A Robin wall in a quartic potential

(a) A particle on x > 0, with ψ′(0) = −(1/4)ψ(0), has H = −d²/dx² + V with V = x⁴ − x²/2 − x/2 (ħ²/2m = 1). Enclose its lowest energy E₀.
(b) A particle on x > 0, with ψ′(0) = −(3/2)ψ(0), has H = −d²/dx² + V with V = x⁴ − x²/2 − x/2 (ħ²/2m = 1). Enclose its lowest energy E₀.
(c) A particle on x > 0, with ψ′(0) = −3ψ(0), has H = −d²/dx² + V with V = x⁴ − x²/2 − x/2 (ħ²/2m = 1). Enclose its lowest energy E₀.

Bounds are rounded outwards (lower ones down, upper ones up). Gaps and percentages come from the rounded numbers as printed.

(a) The energy is ∫(ψ′² + Vψ²) − (1/4)ψ(0)². Completing the square with any W gives ∫((ψ′ + Wψ)² + Uψ²), with U = V + W′ − W², plus a boundary term. The boundary term is (W(0) − 1/4)ψ(0)², so W(0) = 1/4 gives E₀ ≥ inf U.

For W = 1/4, U = x⁴ − x²/2 − x/2 − 1/16, and
  U + 7/16 = x⁴ − x²/2 − x/2 + 3/8 = (x − 2/3)²(x² + 4x/3 + 5/6) + x/54 + 1/216 ≥ 0
so E₀ ≥ −7/16 > −0.438.

With W = 1/4 + ax + bx², inf U is largest near a = 0.266 and b = 0.646. For W = 1/4 + 11x/40 + 3x²/5, U = x⁴ − x²/2 − x/2 + 6x/5 + 11/40 − (9x⁴/25 + 33x³/100 + 601x²/1600 + 11x/80 + 1/16), and
  U − 9/50 = x(x − 7/8)²(16x/25 + 79/100) + (27/1600)(x − 271/216)² + 3283/552960 ≥ 0
so E₀ ≥ 9/50 = 0.18.

Upper bound. In this form of the energy a trial state needs no condition at 0. Take ψ = (1 + 2x)φ with φ = e^(−2x), so that ψ′/φ = −4x. Averaging over the normalized φ², ⟨xⁿ⁺¹⟩/⟨xⁿ⟩ = (n + 1)/4, so ⟨x⟩ = 1/4, ⟨x²⟩ = 1/8, ⟨x³⟩ = 3/32, ⟨x⁴⟩ = 3/32, ⟨x⁵⟩ = 15/128 and ⟨x⁶⟩ = 45/256. Then
  norm = ⟨4x² + 4x + 1⟩ = 1/2 + 1 + 1 = 5/2
  kinetic = ⟨16x²⟩ = 2
  potential = ⟨4x⁶ + 4x⁵ − x⁴ − 4x³ − 5x²/2 − x/2⟩ = 45/64 + 15/32 − 3/32 − 3/8 − 5/16 − 1/8 = 17/64
Also ψ(0)²/∫φ² = 4, so E₀ ≤ (2 + 17/64 − 1)/(5/2) = 81/160 < 0.507.

Take ψ = (1 + 2x + 7x²)φ with φ = e^(−3x), so that ψ′/φ = −21x² + 8x − 1. Averaging over the normalized φ², ⟨xⁿ⁺¹⟩/⟨xⁿ⟩ = (n + 1)/6, so ⟨x⟩ = 1/6, ⟨x²⟩ = 1/18, ⟨x³⟩ = 1/36, ⟨x⁴⟩ = 1/54, ⟨x⁵⟩ = 5/324, ⟨x⁶⟩ = 5/324, ⟨x⁷⟩ = 35/1944 and ⟨x⁸⟩ = 35/1458. Then
  norm = ⟨49x⁴ + 28x³ + 18x² + 4x + 1⟩ = 49/54 + 7/9 + 1 + 2/3 + 1 = 235/54
  kinetic = ⟨441x⁴ − 336x³ + 106x² − 16x + 1⟩ = 49/6 − 28/3 + 53/9 − 8/3 + 1 = 55/18
  potential = ⟨49x⁸ + 28x⁷ − 13x⁶/2 − 69x⁵/2 − 22x⁴ − 11x³ − 5x²/2 − x/2⟩ = 1715/1458 + 245/486 − 65/648 − 115/216 − 11/27 − 11/36 − 5/36 − 1/12 = 82/729
Also ψ(0)²/∫φ² = 6, so E₀ ≤ (55/18 + 82/729 − 3/2)/(235/54) = 2432/6345 < 0.384.

So 0.180 ≤ E₀ ≤ 0.384, a gap of 28% of the height above the sum of min V and the bare contact level (0.724). Numerically (uncertified) E₀ ≈ 0.3035. On the same scale the lower bounds −0.438 and 0.180 miss it by 102% and 17%, and the upper bounds 0.507 and 0.384 by 28% and 11%.

(b) The energy is ∫(ψ′² + Vψ²) − (3/2)ψ(0)². The boundary term is (W(0) − 3/2)ψ(0)², so W(0) = 3/2 gives E₀ ≥ inf U.

For W = 3/2, U = x⁴ − x²/2 − x/2 − 9/4, and
  U + 21/8 = x⁴ − x²/2 − x/2 + 3/8 = (x − 2/3)²(x² + 4x/3 + 5/6) + x/54 + 1/216 ≥ 0
so E₀ ≥ −21/8 = −2.625.

With W = 3/2 + ax, inf U is largest near a = −0.219. For W = 3/2 − x/6, U = x⁴ − x²/2 − x/2 − 1/6 − (x²/36 − x/2 + 9/4), and
  U + 5/2 = x⁴ − 19x²/36 + 1/12 = (x² − 19/72)² + 71/5184 ≥ 0
so E₀ ≥ −5/2 = −2.5.

With W = 3/2 + ax + bx², inf U is largest near a = −0.179 and b = 0.275. For W = 3/2 − x/6 + x²/4, U = x⁴ − x²/2 − x/2 + x/2 − 1/6 − (x⁴/16 − x³/12 + 7x²/9 − x/2 + 9/4), and
  U + 22/9 = 15x⁴/16 + x³/12 − 23x²/18 + x/2 + 1/36 = (x − 2/3)²(15x²/16 + 4x/3 + 1/18) + (1/36)(x − 1/3)² ≥ 0
so E₀ ≥ −22/9 > −2.445.

Upper bound. Take ψ = (1 + 5x/4)φ with φ = e^(−5x/2), so that ψ′/φ = −25x/8 − 5/4. Averaging over the normalized φ², ⟨xⁿ⁺¹⟩/⟨xⁿ⟩ = (n + 1)/5, so ⟨x⟩ = 1/5, ⟨x²⟩ = 2/25, ⟨x³⟩ = 6/125, ⟨x⁴⟩ = 24/625, ⟨x⁵⟩ = 24/625 and ⟨x⁶⟩ = 144/3125. Then
  norm = ⟨25x²/16 + 5x/2 + 1⟩ = 1/8 + 1/2 + 1 = 13/8
  kinetic = ⟨625x²/64 + 125x/16 + 25/16⟩ = 25/32 + 25/16 + 25/16 = 125/32
  potential = ⟨25x⁶/16 + 5x⁵/2 + 7x⁴/32 − 65x³/32 − 7x²/4 − x/2⟩ = 9/125 + 12/125 + 21/2500 − 39/400 − 7/50 − 1/10 = −1611/10000
Also ψ(0)²/∫φ² = 5, so E₀ ≤ (125/32 − 1611/10000 − 15/2)/(13/8) < −2.310.

Take ψ = (1 + 3x/2 + 3x²/2)φ with φ = e^(−3x), so that ψ′/φ = −9x²/2 − 3x/2 − 3/2. Averaging over the normalized φ², ⟨xⁿ⁺¹⟩/⟨xⁿ⟩ = (n + 1)/6, so ⟨x⟩ = 1/6, ⟨x²⟩ = 1/18, ⟨x³⟩ = 1/36, ⟨x⁴⟩ = 1/54, ⟨x⁵⟩ = 5/324, ⟨x⁶⟩ = 5/324, ⟨x⁷⟩ = 35/1944 and ⟨x⁸⟩ = 35/1458. Then
  norm = ⟨9x⁴/4 + 9x³/2 + 21x²/4 + 3x + 1⟩ = 1/24 + 1/8 + 7/24 + 1/2 + 1 = 47/24
  kinetic = ⟨81x⁴/4 + 27x³/2 + 63x²/4 + 9x/2 + 9/4⟩ = 3/8 + 3/8 + 7/8 + 3/4 + 9/4 = 37/8
  potential = ⟨9x⁸/4 + 9x⁷/2 + 33x⁶/8 − 3x⁵/8 − 31x⁴/8 − 33x³/8 − 2x² − x/2⟩ = 35/648 + 35/432 + 55/864 − 5/864 − 31/432 − 11/96 − 1/9 − 1/12 = −487/2592
Also ψ(0)²/∫φ² = 6, so E₀ ≤ (37/8 − 487/2592 − 9)/(47/24) = −11827/5076 < −2.329.

So −2.445 ≤ E₀ ≤ −2.329, a gap of 44% of the height above the sum of min V and the bare contact level (0.266). Numerically (uncertified) E₀ ≈ −2.3424. On the same scale the lower bounds −2.625, −2.500 and −2.445 miss it by 106%, 59% and 39%, and the upper bounds −2.310 and −2.329 by 12% and 5.0%.

(c) The energy is ∫(ψ′² + Vψ²) − 3ψ(0)². The boundary term is (W(0) − 3)ψ(0)², so W(0) = 3 gives E₀ ≥ inf U.

For W = 3, U = x⁴ − x²/2 − x/2 − 9, and
  U + 234/25 = x⁴ − x²/2 − x/2 + 9/25 = (x² − 9/20)² + (2/5)(x − 5/8)² + 1/800 ≥ 0
so E₀ ≥ −234/25 = −9.36.

With W = 3 + ax, inf U is largest near a = −0.107. For W = 3 − 13x/120, U = x⁴ − x²/2 − x/2 − 13/120 − (169x²/14400 − 13x/20 + 9), and
  U + 911/100 = x⁴ − 7369x²/14400 + 3x/20 + 1/600 = x(x − 5/12)²(x + 5/6) + 131x²/14400 + 23x/4320 + 1/600 ≥ 0
so E₀ ≥ −911/100 = −9.11.

Upper bound. Take ψ = φ = e^(−3x), so that ψ′/φ = −3. Averaging over the normalized φ², ⟨xⁿ⁺¹⟩/⟨xⁿ⟩ = (n + 1)/6, so ⟨x⟩ = 1/6, ⟨x²⟩ = 1/18 and ⟨x⁴⟩ = 1/54. Then
  kinetic = 9
  potential = ⟨x⁴ − x²/2 − x/2⟩ = 1/54 − 1/36 − 1/12 = −5/54
Also ψ(0)²/∫φ² = 6, so E₀ ≤ (9 − 5/54 − 18) = −491/54 < −9.09259.

So −9.11000 ≤ E₀ ≤ −9.09259, a gap of 6.6% of the height above the sum of min V and the bare contact level (0.265). Numerically (uncertified) E₀ ≈ −9.093269. On the same scale the lower bounds −9.36000 and −9.11000 miss it by 101% and 6.3%, and the upper by 0.26%.